A Delsarte–Yudin test of the axes through a regular simplex with 14 vertices as a ground state of 1/r on ℝP¹²

N = 14 undirected axes in ℝ¹³ act as classical particles. Two at an angle θ have the distance r = sin θ. The energy E sums 1/r over all 91 pairs, and E₀ is its minimum. The candidate is the axes through the vectors in ℝ¹⁴ with 1 entry 13 and 13 entries −1, normalized, in the hyperplane of zero sum.

Bounds are rounded outwards (lower ones down, upper ones up).

Each has squared length 182. Moving j of the positive entries, in C(1, j) C(13, j) ways, lowers the dot product by 196j, so the inner product of the unit vectors is 1 − (14/13)j. For axes these inner products are squared.

With t = cos²θ, a pair has f(t) = 1/(1 − t)^(1/2). The zonal polynomials of ℝP¹² are P₁ = (13t − 1)/12, P₂ = (85t² − 30t + 1)/56, P₃ = (2261t³ − 1615t² + 255t − 5)/896, … Decimals are calculated from unrounded values, and then rounded.
t | partners n | f | P₁ | P₂ | P₃
1/169 | 13 | 1.0029718 | −1/13 | 421/28561 | −0.0039589
So E/N = ½ Σ n f = 6.519317. The candidate's structure factors S_k = 1 + Σ n P_k are S₁ = 0, S₂ = 2618/2197, S₃ = 352184/371293, so it's a 1-design. Any configuration's S_k are sums of squares, and for h = Σ c_k P_k,
2E/N = 14c₀ − h(1) + Σ n (f − h) + Σ_(k≥1) c_k S_k.
A bound needs h ≤ f and c₁, c₂, … ≥ 0.

Equality needs h to touch f at the candidate's value of t, tangentially. That takes degree 1, which the design's strength covers. At t = 1/169, f = 1.0029718 and f′ = 0.50447092, so the tangent is h = 1.0387922 + 0.46566547 P₁. The slack f − h = (t − 1/169)² f⁽²⁾(ξ)/2 is nonnegative, like every derivative of f.

Hence E₀/N ≥ (14c₀ − h(1))/2 ≈ (14 × 1.0387922 − 1.5044577)/2. Both slack sums vanish exactly on the candidate, so it is a ground state, and 6.519316 ≤ E₀/N ≤ 6.519317. Newton's products have no negative coefficient on P₁, P₂, …, so the proof works for every f with nonnegative derivatives: the candidate is universally optimal in Cohn and Kumar's sense.